The order of 2 forms of C₅H₆O, by two-sided energy bounds

A. Divinyl ketone, C₅H₆O, is the planar all-trans zigzag CH₂–CH–C(O)–CH–CH₂, numbered 1 to 5 in that order, with O6 on C3. Its chain bonds lie in the yz plane at ±30° to +y, with the even atoms towards +z, and all its angles are 120°. Its bonds, and their symmetric copies, are C1–C2 = 1.34, C2–C3 = 1.50, C3–O6 = 1.22 and C–H = 1.09 Å. Its state is the lowest ¹A₁ in C₂v, from π₁² π₂² π₃².
B. C₅H₆O is the planar all-trans zigzag CH₂–CH–CH–CH–CH–O, numbered 1 to 6 in that order. Its chain bonds lie in the yz plane at ±30° to +y, with the even atoms towards +z, and all its angles are 120°. It has C1–C2 = 1.35, C2–C3 = 1.46, C3–C4 = 1.36, C4–C5 = 1.47, C5–O6 = 1.22 and C–H = 1.09 Å. Its state is the lowest ¹A′ in Cs, from π₁² π₂² π₃².

At each geometry Ĥ is the Coulomb Hamiltonian of 6 π electrons (38 more are frozen) in 6 orbitals: the highest occupied π orbitals of restricted Hartree–Fock in cc-pVDZ, and the virtual combinations that complete the STO-3G π space by largest overlap. Its rounded integrals define a finite-basis problem, not the continuum one. Bound the energy differences, in mEh, from k Lanczos steps on each Hartree–Fock (HF) determinant. Bounds are rounded outwards. Widths are taken from the printed bounds; other table entries, intermediate steps and diagnostics use unrounded values.

As exceptions, Ritz differences and bounds on differences come from bounds that are already rounded.

Count each spectrum from its own HF energy (−267.671 Eh for A), so that the first Lanczos element is a₁ = 0. Later diagonal elements are a_k, and off-diagonal ones b_k. β is the second level rounded down, proved by an untimed Cholesky factorization of the whole matrix with its lowest state lifted. Percentages are the largest uncertified weights of excitations.
form | HF energy | states | second level | β | largest part of b₁² | b₁ | a₂ | b₂
A | 0 | 95 | 57% π₃ → π₄ | 278 | 13% π₂ π₃ → π₅ π₆ | 245.40 | 831.49 | 380.93
B | 1.69023 | 175 | 21% π₃² → π₄² | 234 | 7.6% π₁² → π₄ π₅ | 245.11 | 798.78 | 359.21

The lowest Ritz value U is an upper bound, and Temple's U − σ²/(β − U) a lower one. Lehmann's, the best from the same moments, is the lowest level after adding the diagonal element that makes β an eigenvalue. Take k = 2. For B, U = 798.78/2 − √(798.78²/4 + 245.11²) ≈ −69.22, with the residual σ = 359.21×69.22/√(245.11² + 69.22²) = 97.62, so Temple gives −69.22 − 97.62²/303.22 ≈ −100.7. Lehmann's extra element is 234 + 359.21²/(798.78 − 234 + 245.11²/234) = 391.1, which gives −95.5. For A, U = 831.49/2 − √(831.49²/4 + 245.40²) ≈ −67.02, with the residual σ = 380.93×67.02/√(245.40² + 67.02²) = 100.36, so Temple gives −67.02 − 100.36²/345.02 ≈ −96.3. Lehmann's extra element is 278 + 380.93²/(831.49 − 278 + 245.40²/278) = 466.4, which gives −91.0.

To enclose the difference between A and B (uncertified, 0.4504), start from that of the HF energies, add a bound on the first one's correlation energy, and subtract the opposite bound on the second's. The correlation energies shown use Lehmann's bound:
k | ms | correlation, B | correlation, A | Ritz difference (no bound) | Temple | Lehmann | width/difference
1 | 0.2 | [−256.8, 0] | [−216.7, 0] | −1.7 | [−218.4, 255.2] | [−218.4, 255.2] | 1100
2 | 0.4 | [−95.5, −69.2] | [−91.0, −67.0] | 0.5 | [−28.8, 32.1] | [−23.5, 26.9] | 110
3 | 0.5 | [−81.3, −76.8] | [−78.5, −74.6] | 0.51 | [−4.6, 6.5] | [−3.4, 5.1] | 19
4 | 0.6 | [−79.5, −78.2] | [−77.1, −76.0] | 0.51 | [−1.4, 2.8] | [−0.6, 1.9] | 5.6
6 | 0.8 | [−78.964, −78.887] | [−76.807, −76.751] | 0.45 | [0.303, 0.594] | [0.389, 0.523] | 0.30
8 | 1 | [−78.941, −78.935] | [−76.799, −76.796] | 0.45 | [0.442, 0.462] | [0.445, 0.455] | 0.022

Against the uncertified −78.94 and −76.80, the printed upper bounds at k = 4 are off by 0.74 and 0.8, which cancel to 0.06 in their difference. In the enclosure they add, along with Lehmann's 0.56 and 0.3, to 2.4 before its own rounding. The first row to prove that A lies above B is k = 6. Hartree–Fock has them the other way round, by 1.7.

form | largest weights (uncertified) | correlation, k = 8 | above B | kJ/mol | CCSD(T), kJ/mol
A | 90% RHF and 1.8% π₂ π₃ → π₄ π₅ | [−76.799, −76.796] | [0.445, 0.455] | [1.16, 1.20] | −3.8
B | 89% RHF and 1.6% π₃² → π₄² | [−78.941, −78.935] | 0 | 0 | 0

The last column, uncertified, correlates the valence electrons in all of cc-pVDZ. It reverses A and B, an effect of the small space that the bounds do not cover.